Delsarte–Yudin bounds for 5 pure states on ℂP² with the flat-topped repulsion exp(−(r/0.8)³)

N = 5 pure states of a system with 3 levels act as classical particles. Unit vectors x and y have the distance r = √(1 − |⟨x,y⟩|²). The energy E sums exp(−(r/0.8)³) over all 10 pairs, and E₀ is its minimum. Particles may coincide.

Bounds, including those on the energy's second difference in N, are rounded outwards (lower ones down, upper ones up). Gaps and the slack on the trial come from the printed bounds.

Write exp(−(r/0.8)³) as f(t), with t = |⟨x,y⟩|². The zonal polynomials of ℂP² are P₁ = (3t − 1)/2, P₂ = (10t² − 8t + 1)/3, P₃ = (35t³ − 45t² + 15t − 1)/4, P₄ = (126t⁴ − 224t³ + 126t² − 24t + 1)/5, P₅ = (462t⁵ − 1050t⁴ + 840t³ − 280t² + 35t − 1)/6, … By the addition theorem, each structure factor S_k = 1 + (2/5) Σ_pairs P_k(t) is a sum of squares. For h = Σ c_k P_k,
E = 12.5 c₀ − 2.5 h(1) + Σ_pairs (f − h) + 2.5 Σ_(k≥1) c_k S_k,
so E₀ ≥ 12.5 c₀ − 2.5 h(1) if h ≤ f and c₁, c₂, … ≥ 0. Numerically f = 0.378 + 0.584 P₁ + 0.146 P₂ − 0.0539 P₃ − 0.0368 P₄ − 0.00990 P₅ − 0.00265 P₆ + … The negative P₃ term rules out h = f.

Linear programs find h, and interval arithmetic proves h ≤ f. The dual optimum (uncertified) gives a particle w partners at each contact point t, and its first negative S_k shows the least degree worth trying next.
degree | t (w) with w ≥ 0.01 | f(t) | lower bound | next S_k ≤ −0.002 (k ≤ 20) | seconds
1 | 0.167 (4) | 0.227 | 2.2632 | – | 0.04

The best of 300 descents has, numerically, 2 kinds of site (3 + 2). Its pairs lie at t = 0 (×1), 0.144 (×3), 0.207 (×6), where f = 0.1418, 0.2129, 0.2517 (at the unrounded t). Its S_k start 0.0038, 0.97, 1.3, 0.81, 0.98, 1.2. Its verified energy gives 2.2632 ≤ E₀ ≤ 2.2906. Random positions average 3.777, so the correlation energy (the amount that the upper bound saves) is 1.486. Relative to the correlation energy, the gap is 1.8% at degree 1.

A short certificate is exactly
h = 0.3273 + 0.404 P₁,
with h ≤ f proved on 8 subintervals. It has h(1) = 0.7313 against f(1) = 1, so E₀ ≥ 2.2630. Its slack on the trial is 0.0276. From unrounded values, S₁ supplies 14.0% of that. The table shares out the rest, assigning the trial's pairs to the nearest local minimum of f − h.
t | P₁ | f | h | pairs | share of slack
0.167 | −0.25 | 0.2265 | 0.2265 | 10 | 86.0%
1 | 1 | 1.0000 | 0.7313 | 0 | 0%

The same h gives E₀ ≥ 0.16365N² − 0.36565N for every N.
N | lower | upper
3 | 0.3759 | 0.4255
4 | 1.1558 | 1.1676
5 | 2.2630 | 2.2906
6 | 3.6975 | 3.7081
7 | 5.4593 | 5.5004
With the best bounds for 5, this puts E₀(6) − 2E₀(5) + E₀(4) between 0.272 and 0.350.